Bosons with attraction between neighbours on the kagome bilayer at filling 1

Each site of the infinite kagome bilayer (one layer directly above the other) holds any number of bosons, n = b†b. A site has 4 in-plane bonds and 1 interlayer bond.
H = −Σ_in-plane K_ij − ½ Σ_interlayer K_ij − 0.2 Σ_in-plane n_i n_j − 0.1 Σ_interlayer n_i n_j + Σ u_i, with K_ij = b_i†b_j + h.c. and u = (3/2)n(n − 1).
Bound e, the lowest energy per site at mean density ⟨n⟩ = 1.

Bounds and percentage ranges are rounded outwards (lower ends down, upper ends up). Gaps and other percentages come from the printed numbers.

Anderson's bound writes H as a sum of overlapping cluster Hamiltonians h, each at least its lowest level. A chemical potential handles the density: replacing u by v = u + 3n shifts e by 3. Each h conserves N = Σ n, so small N can be diagonalized (levels at or near the minimum are rounded down, to certified floors). For the tail of large N, h is bounded by a sum of one-site floors, since ±K_ij ≤ n_i + n_j, and 2n_i n_j ≤ n_i² + n_j².
An in-plane bond has h = −K₁₂ − 0.2n₁n₂ + (2/9)(v₁ + v₂). On |1, 1⟩, |2, 0⟩ (symmetrized) it is [17/15, −2; −2, 2]. For N = 0…4 the lowest levels are 0, −0.333, −0.4798, −0.413, −0.128. For whole n the floor is (7/30)n² − (2/3)n ≥ 0.6n − 1.7 on each end, so h ≥ 0.6N − 3.4, which is at least −0.4 from N = 5 on.
An interlayer bond has 1/2 times the h of an in-plane bond.
So e ≥ −3 + 2 × (−0.4798) + 1/2 × (−0.2399) ≥ −4.080.

For the star of bonds around a site, let h be 0.55u + 1.44n at the centre, plus the mean of 0.41u + 1.45n − 2K − 0.4n n_centre over its 4 in-plane neighbours, plus 0.04u + 0.2n − 0.25K − 0.05n n_centre for its interlayer neighbour. For N = 0…9 the lowest levels are 0, −0.271, −0.47, −0.612, −0.704, −0.752, −0.758, −0.724, −0.65, −0.538, and none is below −0.387 from there to N = 17. For whole n the floor is 0.6n² − 1.635n ≥ 0.2n − 1.27 on the centre, 0.10375n² − 0.29125n ≥ 0.2n − 0.5675 on each of 4 tips and 0.035n² − 0.11n ≥ 0.2n − 0.68 on one tip, so h ≥ 0.2N − 4.22, which is at least −0.62 from N = 18 on. The stars add up to H with u replaced by u + 3.09n, so e ≥ −3.09 − 0.758 ≥ −3.848.

Trial states bound e from above. The best Gutzwiller product of one-site states that was found has probabilities P(0), P(1), … ≈ 0.289, 0.466, 0.205, 0.037, 0.003, <0.001, … with |⟨b⟩| = 0.98. From its unrounded amplitudes, on-site energy 1.011, neighbours' interaction −0.45 and hopping −4.304 give e ≤ −3.743. Products of clusters of 2 sites, holding 1/4 of the in-plane bonds, give −3.746. Those of 3 sites, holding 1/2 of the in-plane bonds, give −3.751.

In the table, a cluster's bonds first have equal weights within a class, each with its share of its ends. Then each u, n, K_ij and n_i n_j gets its own weight. The chemical potential is optimized for every entry. Sectors up to the listed N (lower for a row's smaller clusters) are certified one by one, on symmetric states, which hold the lowest level by Perron–Frobenius. A star's rim is the bonds among its tips. An asterisk means that the tail's floor is reached, so a higher N could do better. Gaps from the reweighted bounds to −3.751 are relative to T = 4.30, the size of the hopping energy in the cluster product.
clusters | sites | N ≤ | states in the largest sector | e ≥ (equal) | e ≥ (reweighted) | gap | seconds
bonds | 2, 2 | 24 | 13 | −4.080 | −4.080 | 7.7% | 0.3
triangles + interlayer bonds | 3, 2 | 16 | 30 | −3.973 | −3.965* | 5.0% | 0.5
4-rings | 4 | 10 | 76 | −3.942 | −3.942 | 4.4% | 0.08
stars | 6 | 18 | 2638 | −3.849 | −3.848 | 2.3% | 1
stars with their rims | 6 | 18 | 5368 | −3.855 | −3.848 | 2.3% | 2

Once averaged over the lattice's symmetries, a state has the same ⟨n⟩, ⟨u⟩ and ⟨K⟩ throughout each class, and reweighting exploits that. The optimum of the equally weighted stars has these uncertified averages:
part | averages | its best share of the class's u or K
α: 1 site of degree 5 | ⟨n⟩ = 1.00, ⟨u⟩ = 0.902 | 0.55
β: 4 sites of degree 1 | ⟨n⟩ = 1.00, ⟨u⟩ = 0.866 | 0.41
γ: 1 site of degree 1 | ⟨n⟩ = 1.00, ⟨u⟩ = 0.835 | 0.04
4 in-plane bonds α–β | ⟨K⟩ = 1.93 | 1.00
1 interlayer bond α–γ | ⟨K⟩ = 1.91 | 1.00
After reweighting, ⟨u⟩ = 0.885 on sites, ⟨K⟩ = 1.93 on in-plane bonds and ⟨K⟩ = 1.92 on interlayer bonds. Leaving the weights of n or of u unoptimized gives −3.848 or −3.849. With all weights free, also making equivalent sites agree on every P(n) up to n = 4 adds nothing visible. At the reweighted optimum (−3.848) the 6-site cluster has N = 6, and P(n) ≈ 0.264, 0.501, 0.207, 0.027, 0.001, <0.001, … on a site of degree 5, against 0.286, 0.470, 0.205, 0.036, 0.003, <0.001, … in the cluster product. Thus −3.848 ≤ e ≤ −3.751, and the Gutzwiller bound is too high by 0.18% to 2.5% of T.

With the hopping scaled by s, using reweighted stars:
s | e ≥ | Gutzwiller e ≤ | its largest |⟨b⟩|
1/4 | −0.808 | −0.734 | 0.83
1/2 | −1.736 | −1.651 | 0.94
3/4 | −2.774 | −2.678 | 0.97
5/4 | −4.939 | −4.827 | 0.98
3/2 | −6.039 | −5.921 | 0.99
2 | −8.255 | −8.128 | 0.99
As e is concave in s, the true hopping energy at s = 1 is at least (−8.255 + 3.751)/1 = −4.504 and at most (−3.751 + 1.736)/0.5 = −4.03.